Antiferromagnetic spin-1 bosons on the plane of coupled ladders at filling 1/2

Each site of the infinite plane of coupled ladders (a square lattice whose horizontal bonds are, column by column, rungs and links) holds any number of spin-1 bosons, with Cartesian components a, b, c, total number n and total spin S. A site has 2 leg bonds, 1 rung bond and 1 link bond.
H = −Σ_leg K_ij − ½ Σ_rung K_ij − ¼ Σ_link K_ij + Σ u_i, with K_ij = a_i†a_j + b_i†b_j + c_i†c_j + h.c. and u = 8n(n − 1) + 1.6(S² − 2n).
Bound e, the lowest energy per site at mean density ⟨n⟩ = 1/2.

Bounds and percentage ranges are rounded outwards (lower ends down, upper ends up). Gaps and other percentages come from the printed numbers.

Anderson's bound writes H as a sum of overlapping cluster Hamiltonians h, each at least its lowest level. Single bonds need no chemical potential here. Each h conserves N = Σ n, so small N can be diagonalized (levels at or near the minimum are rounded down, to certified floors). For the tail of large N, h is bounded by a sum of one-site floors, since ±K_ij ≤ n_i + n_j, and S² ≥ 0 gives u ≥ −11.2n + 8n².
A leg bond has h = −K₁₂ + (4/11)(u₁ + u₂). For N = 0…2 the lowest levels are 0, −1.0001, −0.909. For whole n the floor is (32/11)n² − (279/55)n ≥ 3.6n − 317/55 on each end, so h ≥ 3.6N − 634/55, which is at least −0.7273 from N = 3 on.
A rung bond has 1/2 times the h of a leg bond.
A link bond has 1/4 times the h of a leg bond.
So e ≥ −1.0001 + 1/2 × (−0.5001) + 1/2 × (−0.2501) ≥ −1.376.

Trial states bound e from above. The best Gutzwiller product of one-site states that was found has probabilities P(0), P(1), … ≈ 0.510, 0.480, 0.010, <0.001, … with a condensate amplitude of 0.59. From its unrounded amplitudes, on-site energy 0.12908 and hopping −0.95105 give e ≤ −0.821. Products of clusters of 2 sites, holding 1/2 of the leg bonds, give −0.851. Those of 3 sites, holding 2/3 of the leg bonds, give −0.863.

In the table, a cluster's bonds first have equal weights within a class, each with its share of its ends. Then each u, n and bond gets its own weight. The chemical potential is optimized for every entry. Sectors up to the listed N (lower for a row's smaller clusters) are certified one by one, on symmetric states, which hold the lowest level by Perron–Frobenius. A star is all the bonds at one site. Gaps from the reweighted bounds to −0.863 are relative to T = 0.982, the size of the hopping energy in the cluster product.
clusters | sites | N ≤ | states in the largest sector | e ≥ (equal) | e ≥ (reweighted) | gap | seconds
bonds | 2, 2, 2 | 11 | 2184 | −1.376 | −1.376 | 52% | 0.8
pairs of adjacent bonds of one class + rung bonds + link bonds | 3, 2, 2 | 5 | 678 | −1.192 | −1.169 | 31% | 0.3
4-rings | 4, 4 | 6 | 3136 | −1.159 | −1.154 | 30% | 0.6
stars | 5 | 9 | 435156 | −1.046 | −1.036 | 18% | 200

Once averaged over the lattice's symmetries, a state has the same ⟨n⟩, ⟨u⟩ and ⟨K⟩ throughout each class, and reweighting exploits that. The optimum of the equally weighted stars has these uncertified averages:
part | averages | its best share of the class's u or K
α: 1 site of degree 4 | ⟨n⟩ = 0.55, ⟨u⟩ = 0.15 | 0.54
β: 2 sites of degree 1 | ⟨n⟩ = 0.51, ⟨u⟩ = 0.12 | 0.34
γ: 1 site of degree 1 | ⟨n⟩ = 0.34, ⟨u⟩ = 0.05 | 0.08
δ: 1 site of degree 1 | ⟨n⟩ = 0.17, ⟨u⟩ = 0.02 | 0.04
2 leg bonds α–β | ⟨K⟩ = 0.92 | 1.00
1 rung bond α–γ | ⟨K⟩ = 0.75 | 1.00
1 link bond α–δ | ⟨K⟩ = 0.48 | 1.00
After reweighting, ⟨u⟩ = 0.11 on sites, ⟨K⟩ = 0.87 on leg bonds, ⟨K⟩ = 0.81 on rung bonds and ⟨K⟩ = 0.61 on link bonds. Leaving the weights of n or of u unoptimized gives −1.043 or −1.037. With all weights free, also making equivalent sites agree on every P(n) up to n = 4 gives −1.035. At the reweighted optimum (−1.036) the 5-site cluster has N = 2 and 3 with weights 0.50 and 0.50, and P(n) ≈ 0.511, 0.478, 0.011, <0.001, … on a site of degree 4, against 0.509, 0.482, 0.009, <0.001, … in the cluster product. Thus −1.035 ≤ e ≤ −0.863, and the Gutzwiller bound is too high by 4.2% to 22% of T.

With the hopping scaled by s, using reweighted 4-rings:
s | e ≥ | Gutzwiller e ≤
1/4 | −0.274 | −0.180
1/2 | −0.558 | −0.377
3/4 | −0.852 | −0.591
5/4 | −1.463 | −1.066
3/2 | −1.776 | −1.323
2 | −2.416 | −1.869
As e is concave in s, the true hopping energy at s = 1 is at least (−2.416 + 0.863)/1 = −1.553 and at most (−0.863 + 0.274)/0.75 < −0.785.